Replacing the long-range repulsion in a nine-dot piece of the triangular lattice by a short-range lower bound

The dots, with one orbital each, lie on a triangular grid:

       1
 2   3   4   5
   6       7
     8   9

The 12 nearest-neighbour bonds are 2–3–4–5, 8–9, 1–3, 1–4, 2–6, 3–6, 4–7, 5–7, 6–8 and 7–9. The Hamiltonian is H = −t Σ hᵢⱼ + U Σ nᵢ↑nᵢ↓ + Σ Vᵢⱼnᵢnⱼ, where hᵢⱼ = Σσ (c†ᵢσ cⱼσ + h.c.) hops along a bond. Here t = 1 and U = 6, so energies are in units of t. The last sum has each pair of dots once. At r spacings apart, Vᵢⱼ is 3/r rounded to 0.01.

E₀ is the lowest energy of this finite extended Hubbard model with three electrons. How much of the repulsion can a short-range model keep, while staying below it as an operator?

Bounds are rounded outwards (lower ones down, upper ones up), and the uniform repulsion W is rounded down. Errors come from the printed numbers.

Up to one-body terms the repulsion is ½Σᵢⱼ Vᵢⱼnᵢnⱼ, with Vᵢᵢ = U. Its rows for inequivalent dots are:
dot 1: 6.00, 1.73, 3.00, 3.00, 1.73, 1.50, 1.50, 1.13, 1.13
dot 2: 1.73, 6.00, 3.00, 1.50, 1.00, 3.00, 1.13, 1.50, 1.13
dot 3: 3.00, 3.00, 6.00, 3.00, 1.50, 3.00, 1.73, 1.73, 1.50
dot 6: 1.50, 3.00, 3.00, 1.73, 1.13, 6.00, 1.50, 3.00, 1.73
dot 8: 1.13, 1.50, 1.73, 1.50, 1.13, 3.00, 1.73, 6.00, 3.00

Put xᵢ = nᵢ − ρᵢ, with ρ = (0.22, 0.41, 0.33, 0.33, 0.41, 0.39, 0.39, 0.26, 0.26) rounded from the symmetry-averaged density of H's numerical ground state, so that Σxᵢ = 0; all eigenvalues below are on such neutral vectors. If V − W is positive semidefinite on them, dropping ½x·(V − W)x can only lower the energy. This is Onsager's argument, and it leaves the repulsion W and a one-body potential. The simpler model's ground state, tried in the full H, also gives an upper bound. A uniform on-site W can be as large as V's least eigenvalue, 1.960, whose charge pattern is (0.00, 0.00, 0.41, −0.41, 0.00, −0.41, 0.41, 0.41, −0.41). With W = 1.96, the dropped term's mean in H's numerical ground state is spread over V's eigenvectors as follows.

eigenvalue v | ⟨x²⟩ along it | ½(v − 1.96)⟨x²⟩
1.960 | 0.3306 | 0.000
2.258 | 0.3378 | 0.050
2.344 | 0.3421 | 0.066
2.997 | 0.3203 | 0.166
3.520 | 0.3006 | 0.234
4.245 | 0.2135 | 0.244
7.110 | 0.1537 | 0.396
7.762 | 0.1025 | 0.297

A small semidefinite program then chooses, for each of three ranges, a W that is positive semidefinite on neutral vectors and makes that mean nearly least, and V − W ⪰ 0 is checked exactly after rounding. The table has one entry of each symmetry class where some W isn't 0.

dot or pair | V | W on-site | W up to one bond | W up to two bonds
1 | 6.00 | 3.11 | 3.69 | 5.09
2 | 6.00 | 2.82 | 4.05 | 4.99
3 | 6.00 | 1.95 | 4.01 | 4.35
6 | 6.00 | 1.97 | 3.61 | 4.49
8 | 6.00 | 1.93 | 4.07 | 4.61
1–3 | 3.00 | 0 | 1.15 | 1.73
2–3 | 3.00 | 0 | 1.18 | 1.71
2–6 | 3.00 | 0 | 1.03 | 1.87
3–4 | 3.00 | 0 | 1.23 | 1.36
3–6 | 3.00 | 0 | 1.09 | 1.47
6–8 | 3.00 | 0 | 1.05 | 1.57
8–9 | 3.00 | 0 | 1.33 | 1.62
1–2 | 1.73 | 0 | 0 | 0.80
1–6 | 1.50 | 0 | 0 | 0.34
2–4 | 1.50 | 0 | 0 | 0.21
2–8 | 1.50 | 0 | 0 | 0.37
3–7 | 1.73 | 0 | 0 | 0.20
3–8 | 1.73 | 0 | 0 | 0.23
6–9 | 1.73 | 0 | 0 | 0.30

Each interacting model's energy is certified by Cholesky factorization in every spin sector, in about 0.02 s. The best determinant found gives −1.101, which is 0.328 above the last row's upper bound. Errors are measured from that bound, as shares of this correlation energy.

W | largest eigenvalue of V − W | dropped term's mean in H's state | Σ⟨nᵢ↑nᵢ↓⟩ in the simpler model | E₀ ≥ | E₀ ≤ | lower bound's error
none (Hartree) | 7.76 | 3.513 | 0.23 | −5.472 | −0.421 | 1233%
uniform on-site | 5.80 | 1.453 | 0.12 | −3.038 | −1.213 | 491%
on-site | 5.47 | 1.137 | 0.11 | −2.705 | −1.233 | 389%
up to one bond | 1.96 | 0.310 | 0.08 | −1.756 | −1.412 | 100%
up to two bonds | 0.27 | 0.054 | 0.07 | −1.485 | −1.429 | 17%
all of V | 0.00 | 0.000 | 0.07 | −1.430 | −1.429 | –

Cutting V off in the fluctuations x, while keeping the one-body potential, isn't safe. Taking U alone or U and the bonds' Vᵢⱼ as W leaves least eigenvalues of −4.04 and −3.99 in V − W, and gives energies of about 1.220 and −1.192, both above E₀.